Young-diagram inequalities for an SU(3) strip with three sites, one triangle and seven squares per cell

For each n ∈ ℤ, the sites aₙ, bₙ and cₙ have three states (colours), P swaps two sites, and

H = Σₙ [−P(aₙ, bₙ) − P(bₙ, cₙ) − P(aₙ, cₙ) + P(aₙ, aₙ₊₁) + P(cₙ, cₙ₊₁) − P(bₙ, bₙ₊₁) − P(cₙ, aₙ₊₂)].

Bound the ground-state energy per cell, e, in exact rationals.

Bounds and percentage ranges are rounded outwards (lower ends down, upper ends up). The gap and percentages come from the printed bounds.

Averaged over n, let x = ⟨P(aₙ, bₙ) + P(bₙ, cₙ)⟩/2, y = ⟨P(aₙ, cₙ)⟩, z = ⟨P(aₙ, aₙ₊₁) + P(cₙ, cₙ₊₁)⟩/2, u = ⟨P(bₙ, bₙ₊₁)⟩ and v = ⟨P(cₙ, aₙ₊₂)⟩, so that e = −2x − y + 2z − u − v. A block here is two groups of sites, with one coupling inside each and one between them. The sum P(A) of all swaps in a group equals Σ(column − row) over the boxes of its Young diagram, which has at most three rows and is written by row lengths. The swaps across are P(A; B) = P(A ∪ B) − P(A) − P(B), and α⊗β → γ gives the diagrams of A, B and A ∪ B. A block's lowest level, averaged over its images under the lattice's symmetries, is a linear inequality on the means, and a linear program combines these.

Single bonds give x ≤ 1, y ≤ 1, z ≥ −1, u ≤ 1 and v ≤ 1, so e ≥ −2 − 1 − 2 − 1 − 1 = −7. Such blocks of three, four, five or six gain nothing in x, y, z, u and v alone.

Bring in the uncoupled p = ⟨P(aₙ, aₙ₊₂) + P(cₙ, cₙ₊₂)⟩/2, which must cancel in the end:
- −2P(a₁, a₃; c₁) + P(a₁, a₃) is least for [11]⊗[1] → [21], at −2(0 + 1) + (−1) = −3, tied with [2]⊗[1] → [3], so −2y − 2v + p ≥ −3.
- 2P(a₁, a₃; a₂) − P(a₁, a₃) is least for [11]⊗[1] → [111], at 2(−3 + 1) − (−1) = −3, tied with [2]⊗[1] → [21], so 4z − p ≥ −3.
Then e = −2x + (1/2)(−2y − 2v + p) + (1/2)(4z − p) − u ≥ −2 − 3/2 − 3/2 − 1 = −6. An optimal point is x = 1, y = 1, z = −1, u = 1, v = 0, p = −1.

Bring in the uncoupled q = ⟨P(bₙ, aₙ₊₁) + P(cₙ, bₙ₊₁)⟩/2, which must cancel in the end:
- −2P(a₁, a₂; b₁) + P(a₁, a₂) is least for [11]⊗[1] → [21], at −2(0 + 1) + (−1) = −3, tied with [2]⊗[1] → [3], so −2x + z − 2q ≥ −3.
- −2P(c₁, b₂; b₁) + P(c₁, b₂) is least for [11]⊗[1] → [21], at −2(0 + 1) + (−1) = −3, tied with [2]⊗[1] → [3], so −2x − 2u + q ≥ −3.
Then e = −(1/2)x + (1/4)(−2x + z − 2q) + (1/2)(−2x − 2u + q) − (1/8)y + (7/16)(−2y − 2v + p) + (7/16)(4z − p) − (1/8)v ≥ −1/2 − 3/4 − 3/2 − 1/8 − 21/16 − 21/16 − 1/8 = −45/8 = −5.625. An optimal point is x = 1, y = 1, z = −1/2, u = 5/8, v = 1, p = 1, q = 1/4.

All two-group blocks of up to six among nine consecutive sites (ordered a₁, b₁, c₁, a₂, …), with 16 unknowns, give e ≥ −5.5549 from 11 inequalities, a separate certificate that is not printed. The uncoupled p and q were picked with hindsight, by trying subsets of the means in this program's certificate.

From above, take products of antisymmetrized blocks. A swap is −1 inside one, and between blocks its mean is the chance of equal colours. Periods of 1, 2, 3 and 4 cells were searched.
- Single sites, repeated every two cells: give colour 1 to a₁, b₁, c₁, b₂ and colour 2 to a₂, c₂. Then x = (2×1 + 2×0)/4 = 1/2, y = 1, z = 0, u = 1 and v = 1, so e ≤ −4.
- Pairs: nothing lower was found.
- Up to three sites: nothing lower was found.

Numerically, weighted clusters of 9 sites certify e ≥ −5.009 (2 s for the best cluster tried), and a matrix-product state of bond dimension 32 certifies e ≤ −4.746 (4 s). The gap between the rational bounds −5.5549 (from all two-group blocks) and −4 is 1.555, about 42% of the best upper bound's depth below the infinite-temperature energy of −1. By the numerical bounds, the rational lower bound's own error is 35 to 53% of that gap.

The matrix-product state has x = 0.7588, y = 0.9485, z = −0.2444, u = 0.8515, v = 0.9401, p = 0.9250 and q = 0.3557 (uncertified). Its excess over −45/8, which includes its own error, is the sum of each inequality's slack times its multiplier:

inequality | slack | multiplier | product
x ≤ 1 | 0.2412 | 1/2 | 0.1206
−2x + z − 2q ≥ −3 | 0.5266 | 1/4 | 0.1317
−2x − 2u + q ≥ −3 | 0.1351 | 1/2 | 0.0676
y ≤ 1 | 0.0515 | 1/8 | 0.0064
−2y − 2v + p ≥ −3 | 0.1478 | 7/16 | 0.0647
4z − p ≥ −3 | 1.0974 | 7/16 | 0.4801
v ≤ 1 | 0.0599 | 1/8 | 0.0075

These products, from the rounded means, add up to 0.8786.